Bose–Hubbard model on the simple cubic lattice at filling 1

Each site of the infinite simple cubic lattice holds any number of bosons, n = b†b. A site has 6 neighbours.
H = −Σ_⟨ij⟩ K_ij + Σ u_i, with K_ij = b_i†b_j + h.c. and u = 15n(n − 1).
Bound e, the lowest energy per site at mean density ⟨n⟩ = 1.

Bounds and percentage ranges are rounded outwards (lower ends down, upper ends up). Gaps and other percentages come from the printed numbers.

Anderson's bound writes H as a sum of overlapping cluster Hamiltonians h, each at least its lowest level. A chemical potential handles the density: replacing u by v = u − 2n shifts e by −2. Each h conserves N = Σ n, so small N can be diagonalized (levels at or near the minimum are rounded down, to certified floors). For the tail of large N, h is bounded by a sum of one-site floors, since ±K_ij ≤ n_i + n_j.
A bond has h = −K₁₂ + (1/6)(v₁ + v₂). On |1, 1⟩, |2, 0⟩ (symmetrized) it is [−2/3, −2; −2, 13/3]. For N = 0…2 the lowest levels are 0, −1.333, −1.3683. For whole n the floor is 2.5n² − (23/6)n ≥ 3n − 13/3 on each end, so h ≥ 3N − 26/3, which is at least 0.3333 from N = 3 on. So e ≥ 2 + 3 × (−1.3683) ≥ −2.105.

For the star of bonds around a site, let h be 0.69u − 8.53n at the centre, plus the mean of 0.31u − 1.47n − 3K over its 6 neighbours. For N = 0…10 the lowest levels are 0, −8.707, −9.337, −9.858, −10.272, −10.574, −10.747, −10.7495, −10.106, −9.232, −8.17, and none is below −6.927 from there to N = 13. For whole n the floor is 10.35n² − 21.88n ≥ 2n − 13.53 on the centre and 0.775n² − 1.52n ≥ 2n − 3.94 on each of 6 tips, so h ≥ 2N − 37.17, which is at least −9.17 from N = 14 on. The stars add up to H with u replaced by u − 10n, so e ≥ 10 − 10.7495 ≥ −0.750.

Trial states bound e from above. The best Gutzwiller product of one-site states that was found has probabilities P(0), P(1), … ≈ 0.041, 0.919, 0.040, <0.001, … with |⟨b⟩| = 0.47. From its unrounded amplitudes, on-site energy 1.2222 and hopping −1.323 give e ≤ −0.100. Products of clusters of 2 sites, holding 1/6 of the bonds, give −0.143. Those of 4 sites, holding 1/3 of the bonds, give −0.190. A pair gas starts from n = 1 everywhere, with energy 0. Exciting a bond to (|2, 0⟩ + |0, 2⟩)/√2 costs Δ = 30, with matrix element τ = 2. Let ψ be the square root of a distribution that excites disjoint bonds with weight y² each, y = 0.064. As ψ ≥ 0 and no off-diagonal element of H is positive, other hops can be dropped, and a bond that is excited with probability w adds at most w(Δ − 2τ/y). The monomer–dimer recursion gives w ≥ 0.003920. With 3 bonds per site that adds at most −0.382, so e ≤ −0.382.

In the table, a cluster's bonds first have equal weights within a class, each with its share of its ends. Then each u, n and bond gets its own weight. The chemical potential is optimized for every entry. Sectors up to the listed N are certified one by one, on symmetric states, which hold the lowest level by Perron–Frobenius. A double star is a bond and every bond that touches it. An asterisk means that the tail's floor is reached, so a higher N could do better. Gaps from the reweighted bounds to −0.382 are relative to T = 0.735, the size of the retained hopping energy in the pair gas.
clusters | sites | N ≤ | states in the largest sector | e ≥ (equal) | e ≥ (reweighted) | gap | seconds
bonds | 2 | 24 | 13 | −2.105 | −2.105 | 234% | 0.05
4-rings | 4 | 8 | 29 | −1.281 | −1.281 | 122% | 0.04
two 4-rings on one bond | 6, 6 | 11 | 1120 | −1.084 | −0.988 | 82% | 0.6
stars | 7 | 13 | 298 | −0.835 | −0.750 | 50% | 0.2
double stars | 12 | 21 | 103899 | −0.776* | −0.664* | 38% | 50

For the double stars, leaving the weights of n, of u or of the bonds unoptimized gives −0.739, −0.750 or −0.710. With all weights free, also making equivalent sites agree on every P(n) up to n = 4 adds nothing visible. Thus −0.664 ≤ e ≤ −0.382, and the Gutzwiller bound is too high by 38% to 77% of T.

With the hopping scaled by s, using reweighted stars:
s | e ≥ | Gutzwiller e ≤ | its largest |⟨b⟩|
1/4 | −0.029 | 0.000 | 0
1/2 | −0.134 | 0.000 | 0
3/4 | −0.355 | 0.000 | 0
5/4 | −1.359 | −0.620 | 0.67
3/2 | −2.173 | −1.401 | 0.76
2 | −4.218 | −3.381 | 0.85
As e is concave in s, the true hopping energy at s = 1 is at least (−2.173 + 0.382)/0.5 = −3.582 and at most (−0.382 + 0.134)/0.5 = −0.496.